A particle in a decomino with one partition

· A B ·
· C D E
F G H ·
I J · ·

A to J are unit squares. A wall of zero thickness stands between A and C. Bound the lowest eigenvalue λ of the continuum −∇² in the lettered region, with ψ = 0 on its walls. Where is the coarse lower bound's slack?

Bounds are rounded outwards (lower ones down, upper ones up). Gaps come from the printed bounds.

Enlarging the region lowers λ, so the enclosing 4×4 box gives λ ≥ π²(1/16 + 1/16) ≥ 1.233. Rounding it into a disc of the same area 10 also lowers it (Faber–Krahn), so λ ≥ 2.4048²π/10 ≥ 1.816. Along a wall-to-wall chord of length ℓ, the kinetic energy is at least π²/ℓ² per unit probability. Summed over the axis-parallel chords through a point, 1/ℓ² is 1/9 + 1/9 = 2/9 in C, D, G and H; 1/9 + 1/4 = 13/36 in B, F and J; 1/4 + 1/4 = 1/2 in I; 1/9 + 1 = 10/9 in E; 1/4 + 1 = 5/4 in A. So λ ≥ 2π²/9 ≥ 2.193.

The inscribed 2×2 rectangle CDGH gives λ ≤ π²/2 ≤ 4.935. A better trial state mixes the normalized ground states of four rectangles, each extended by zero: u₁ on CDGH (2×2, level 4.935), u₂ on FGIJ (2×2, level 4.935), u₃ on CGJ (1×3, level 10.97) and u₄ on FGH (3×1, level 10.97). Where they overlap, (∫uᵢuⱼ, ∫∇uᵢ·∇uⱼ) is (0.101, −0.500) for u₁u₂; (0.486, 1.74) for u₁u₃, u₁u₄, u₂u₃ and u₂u₄; (0.512, 1.13) for u₃u₄. These are rounded to the safe side, and ψ = 10u₁ + 10u₂ + u₃ + u₄ has ∫ψ² ≥ 262.104 and ∫|∇ψ|² ≤ 1050.4, so λ ≤ 4.008.

Hersch's method gives each shared edge its own number p, and adds p∫ψ² over that edge to the energy on one side and −p∫ψ² on the other, which changes nothing in total. Each square then separates into intervals with these Robin coefficients at their ends (∞ at walls), and λ is at least the lowest square's level. The table gives each interval's two coefficients and its ground state, with rounded constants and coordinates measured within the square, and adds up the exact levels, each rounded down.

square | x ends: ground state | y ends: ground state | level ≥
A | (∞, −2.6): sinh(2.57x) | (∞, ∞): sin(πy) | −6.604 + 9.869 = 3.265
B | (2.6, ∞): sin(2.40(1−x)) | (−1.8, ∞): sinh(1.68(1−y)) | 5.744 − 2.819 = 2.925
C | (∞, −0.3): sin(1.35x) | (−0.6, ∞): sin(1.05(1−y)) | 1.829 + 1.108 = 2.937
D | (0.3, 2.6): sin(1.32(1−x) + 0.47) | (0.1, 1.8): sin(1.11(1−y) + 0.55) | 1.750 + 1.229 = 2.979
E | (−2.6, ∞): sinh(2.57(1−x)) | (∞, ∞): sin(πy) | −6.604 + 9.869 = 3.265
F | (∞, −1.1): sinh(0.553x) | (0.5, ∞): sin(1.84(1−y)) | −0.307 + 3.373 = 3.066
G | (1.1, 0.7): cos(1.24x − 0.73) | (1, 0.6): cos(1.18y − 0.70) | 1.536 + 1.383 = 2.919
H | (−0.7, ∞): sin(0.921(1−x)) | (∞, −0.1): sin(1.50y) | 0.847 + 2.263 = 3.110
I | (∞, −0.4): sin(1.26x) | (∞, −0.5): sin(1.17y) | 1.598 + 1.358 = 2.956
J | (0.4, ∞): sin(1.79(1−x)) | (∞, −1): y | 3.206

Hence λ ≥ 2.919, set by G. Subdividing tightens this. Each row below uses the optimal p on its grid for the lower bound, and Rayleigh–Ritz with piecewise biquadratic functions for the upper one. Graded parts grow as 1:3:5:… from both ends.

parts per side | numbers p | functions | lower | upper | gap/upper | time
1 | 11 | 23 | 2.995 | 3.614 | 17% | 8 ms
2 equal | 62 | 125 | 3.234 | 3.566 | 9.3% | 20 ms
4 equal | 284 | 569 | 3.382 | 3.540 | 4.5% | 40 ms
8 equal | 1208 | 2417 | 3.457 | 3.529 | 2.0% | 0.1 s
8 graded | 1208 | 2417 | 3.483 | 3.522 | 1.1% | 0.1 s
16 graded | 4976 | 9953 | 3.509 | 3.520 | 0.31% | 0.6 s

The certificate's 2.919 closes 55% of the gap between the chords' 2.193 and the upper bound 3.520.

With undivided squares, the best p makes all 10 levels equal, and their Lagrange multipliers act as probabilities. On the best trial state the 10 inequalities have a total slack of 3.520 − 2.995 ≈ 0.53. The shares, uncertified, are:

square | multiplier | trial probability | slack
G | 34.8% | 35.5% | 53.6%
D | 19.4% | 16.5% | 19.3%
C | 12.0% | 13.0% | 7.7%
H | 11.6% | 12.8% | 6.8%
F, J (each) | 7.1% | 7.8% | 4.3%
I | 5.0% | 5.1% | 0.1%
B | 1.8% | 0.9% | 2.2%
E | 0.9% | 0.5% | 0.9%
A | 0.3% | 0.1% | 0.8%